The inverse-distance sum at Ca in CaH₃⁻ from density matrices under an energy cap

CaH₃⁻ is trigonal planar, in the yz plane with one bond along z. It has Ca–H = 2.13 Å. Ĥ is the Coulomb Hamiltonian of 6 electrons (18 more are frozen) in 7 orbitals: 4a₁′² 3e′⁴ of Hartree–Fock (RHF) in def2-TZVP, and the 4 virtual combinations closest to the ANO-RCC-MB space. Its rounded integrals define a finite-basis problem, not the continuum one. Energies are in mEh, with totals counted from E(RHF) = −678.453 Eh. The Fock levels are 4a₁′ −190 (64% on H), 3e′ −153 (73% on H), 3a₂″ 222 (100% on Ca), 5a₁′ 401 (65% on Ca) and 4e′ 423 (74% on Ca). Percentages are uncertified weights of orbitals on sets of like atoms and, below, of vectors in excitations i → a of the RHF determinant (only the largest are listed).

ψ is the lowest of 152 ¹A₁ states (in C₂v), and A is the inverse-distance sum at Ca, Σ1/r over the active electrons, with r measured from the Ca nucleus (in a₀⁻¹). Operators are projected on these states. Enclose ⟨A⟩ in ψ by semidefinite programs over the 245 elements of the one- and two-electron density matrices, given the electron number N, the spin S and an upper bound U on the energy. Bounds are rounded outwards. Widths are taken from the printed bounds; other table entries, intermediate steps and diagnostics use unrounded values.

The one-electron matrix of A has the rounded eigenvalues 0.2404 (×2), 0.2434, 0.2649, 0.2741 (×2), 0.3127. Filling the unrounded ones from either end with 3 pairs gives A₋ = 1.448 ≤ A ≤ A₊ = 1.722. Shell by shell, RHF gives 2×0.2734 (4a₁′) + 4×0.2689 (3e′) ≈ 1.622. Every state has ⟨O†O⟩ ≥ 0 for O ~ aa (D), a†a† (Q) and a†a (G), and ⟨O†O + OO†⟩ ≥ 0 for aaa (T1) and a†aa (T2). For O ~ a†a that keep its spin and spatial symmetry, the eigenstate ψ also obeys 7 Brillouin equations ⟨[Ĥ, O]⟩ = 0 (B) and, being the lowest, stability, ⟨[O†, [Ĥ, O]]⟩ ≥ 0 (St). So ⟨A⟩ lies between the extremes of A over all density matrices that pass these tests and have ⟨Ĥ⟩ ≤ U; no gap is needed. With U = −25.29, from full CI, verified dual solutions give these intervals, whose widths are in units of 0.00311, the distance from RHF's 1.62247 to the uncertified true 1.62558:
conditions | largest block | seconds | energy ≥ | ⟨A⟩ | width
D and occupations ≤ 2 | 14 | 0.34 | −1161 | [1.457, 1.714] | 83
DQ | 14 | 0.46 | −40 | [1.609, 1.648] | 13
DQG | 21 | 0.86 | −28.1 | [1.617, 1.635] | 5.8
DQG + B | 21 | 0.83 | −28.1 | [1.6240, 1.6280] | 1.3
DQG + T1 + T2 | 124 | 14 | −25.327 | [1.6246, 1.6266] | 0.64
DQG + T1 + T2 + B | 124 | 12 | −25.327 | [1.62538, 1.62579] | 0.13

B removes 78% of the DQG width. It cannot raise the energy bound, since the relaxed set is closed under orbital rotations. T1 and T2 take the distance from that bound to U from 2.81 to 0.037, for which a square-root law predicts a width of 0.018×√(0.037/2.81) ≈ 0.0021; it is 0.002. Keeping occupations between 0 and 2, DQG + B gives [1.6235, 1.6294] without D, [1.6236, 1.6283] without Q and [1.622, 1.635] without G.

On states of this N and S, with the squares O†O sorted by O's spin, the DQG certificates read, with rounded multipliers, A − 1.617 ⪰ 0.00150(U − Ĥ) + squares, whose mean in ψ includes 38% from singlet G, 24% from singlet D and 22% from triplet G; and 1.635 − A ⪰ 0.00149(U − Ĥ) + squares, whose mean in ψ includes 35% from singlet G, 32% from triplet G and 21% from singlet D. DQG's extreme one-electron density matrices (uncertified) differ most in:
element | of A | at the minimum | in ψ | at the maximum
4a₁′–5a₁′ | 0.0343 | −0.048 | 0.038 | 0.150
3e′–4e′ | 0.0122 | −0.009 | 0.021 | 0.044
5a₁′ | 0.2826 | 0.030 | 0.034 | 0.049
4a₁′ | 0.2734 | 1.976 | 1.979 | 1.964
The minimum has |⟨[Ĥ, O]⟩| = 88 for the rotation of 4a₁′ into 5a₁′, and a violated doublet T2 condition, led by a†(3e′) a(3e′) a(5a₁′). The maximum has |⟨[Ĥ, O]⟩| = 90 for the rotation of 4a₁′ into 5a₁′, and a violated doublet T2 condition, led by a†(3e′) a(3e′) a(5a₁′).

Looser caps give these intervals, beside the extremes over genuine states under the same cap:
cap U | all ¹A₁ states (uncertified) | DQG | DQG + B | DQG + B + St
none | – | [1.448, 1.722] | [1.499, 1.668] | [1.538, 1.658]
0 (RHF) | [1.601, 1.650] | [1.599, 1.652] | [1.619, 1.633] | [1.619, 1.633]
−24.6 (CISD) | [1.6215, 1.6297] | [1.616, 1.636] | [1.6238, 1.6283] | [1.6238, 1.6283]
−25.29 (full CI) | [1.62531, 1.62586] | [1.617, 1.635] | [1.6240, 1.6280] | [1.6240, 1.6280]

Under the RHF and CISD caps, DQG + B gives a narrower interval than perfect knowledge of which density matrices belong to states would. With no cap, B and St leave 44% of DQG's interval, and B alone 62%. The RHF value, 1.6224701, is first excluded by DQG + B, and DQG + T1 + T2 + B proves that correlation in this space raises ⟨A⟩ by 0.00290 to 0.00332 a₀⁻¹.